Diffusion coefficient of a lattice gas whose particles have two internal states

Each site of an infinite chain is empty (0) or holds one particle, in state X or Y. Strings of adjacent sites change at these rates:
X0 ⇌ 0X: 2 both ways
X ⇌ Y: 1/2 forward, 3/2 back
In equilibrium the sites are independent, and 0, X, Y have probabilities 1/3, 1/2, 1/6. Particles are conserved, so there is no gap: if nothing else is conserved, hydrodynamics predicts that a wave of small wave number k relaxes at the rate Dk². Bound the Green–Kubo coefficient D.

Bounds are rounded outwards (lower ones down, upper ones up). Percentages come from the printed bounds, and the one after “at least” is rounded down.

The density is 2/3, and the particle number's variance per site is χ = 2/9. By the Varadhan–Spohn formula, Dχ is the infimum of ΣPc(d + δG)². The sum is over the forward moves, of probability P, rate c and particle displacement d, and δG is the change in any weighted count G of local patterns. G = 0 gives Dχ ≤ (1/6)(2) = 1/3, so D ≤ 3/2.

Upper bounds. Let N count a pattern, with * for any site. Scaling one count optimally removes b²/A, where b = ΣPc·d·δG and A = ΣPc·δG². For G = N(XY) − N(YX), the flux Pc splits by (d, δG), apart from (0, 0), as (0, −1): 1/18, (0, 1): 1/18, (1, 0): 25/108, (1, 1): 5/54, (1, 2): 1/108. The distinct gains from a pattern of up to 3 sites that contains no 0, alone or less its mirror image:
G | b | A | D ≤
N(XY) | 1/18 | 13/72 | 1.424
N(XXY) | 1/36 | 29/288 | 1.466
N(XYY) | 1/108 | 43/864 | 1.493
N(XY) − N(YX) | 1/9 | 13/54 | 1.270
N(XXY) − N(YXX) | 1/18 | 17/108 | 1.412
N(XYY) − N(YYX) | 1/54 | 53/972 | 1.472
Together, N(XY) − N(YX) and N(X*Y) − N(Y*X) have A = [[13,−5], [−5,16]]/54 and b = (1/9, 0). The weights −A⁻¹b = (−32/61, −10/61) remove b·A⁻¹b, and give D ≤ 1.238.

Lower bounds. Take other reversible rates a, of either sign, on the same moves, such that forward minus backward rates in a window equal h(window less its last site) − h(window less its first). Then ΣPa·δG = 0 for every G, and Cauchy–Schwarz gives Dχ ≥ (ΣPad)²/Σ(Pa²/c).
With each rule padded to 3 sites (an odd extra site goes on the right), take a = 4 for X00→0X0, 4 for X0X→0XX, 4 for X0Y→0XY, 1 for 0XX→0YX, 1 for 0XY→0YY, −1 for XX0→XY0, −1 for YX0→YY0, and otherwise 0. Then h = 4[X*] − [XX] − [XY] + 3[YX] + 3[YY], where brackets test a pattern. So Dχ ≥ (2/3)²/(16/9), and D ≥ 9/8.
With each rule padded to 4 sites (an odd extra site goes on the right), take a = 12 for 0X00→00X0, 12 for 0X0X→00XX, 12 for 0X0Y→00XY, 13 for XX00→X0X0, 13 for XX0X→X0XX, 13 for XX0Y→X0XY, 9 for YX00→Y0X0, 9 for YX0X→Y0XX, 9 for YX0Y→Y0XY, 1 for 0X0X→0Y0X, 2 for 0XX0→0YX0, 3 for 0XXX→0YXX, 3 for 0XXY→0YXY, 3 for 0XY0→0YY0, 3 for 0XYX→0YYX, 3 for 0XYY→0YYY, −3 for XX00→XY00, −2 for XX0X→XY0X, −3 for XX0Y→XY0Y, −1 for XXX0→XYX0, −3 for YX00→YY00, −2 for YX0X→YY0X, −3 for YX0Y→YY0Y, −1 for YXX0→YYX0, and otherwise 0. Then h = 12[*X*] − [X*X] − 2[XX*] − [XXY] + 9[XY*] + [XYX] + 3[Y*X] − 6[YX*] + 3[YXY] + 9[YY*] − 3[YYX]. So Dχ ≥ (2)²/(31/2), and D ≥ 36/31.

Optimizing over all patterns, or all such rates, within a window:
sites | independent choices of a | D ≥ | D ≤ | seconds
2 | 0 | none | 1.270 | <0.01
3 | 2 | 1.125 | 1.235 | 0.01
4 | 5 | 1.162 | 1.2298 | 0.05
5 | 17 | 1.217 | 1.2293 | 0.5
6 | 50 | 1.2219 | – | 0.5

So 1.2219 ≤ D ≤ 1.2293, a width of 0.60% of the upper bound. The uncorrelated estimate G = 0 is too high by at least 22%. With the same rates at other densities (a on 5 sites, G on 4):
density | bound from G = 0 | D ≥ | D ≤
2/11 | 1.500 | 1.413 | 1.420
2/5 | 1.500 | 1.319 | 1.330
6/7 | 1.500 | 1.151 | 1.165
18/19 | 1.500 | 1.122 | 1.136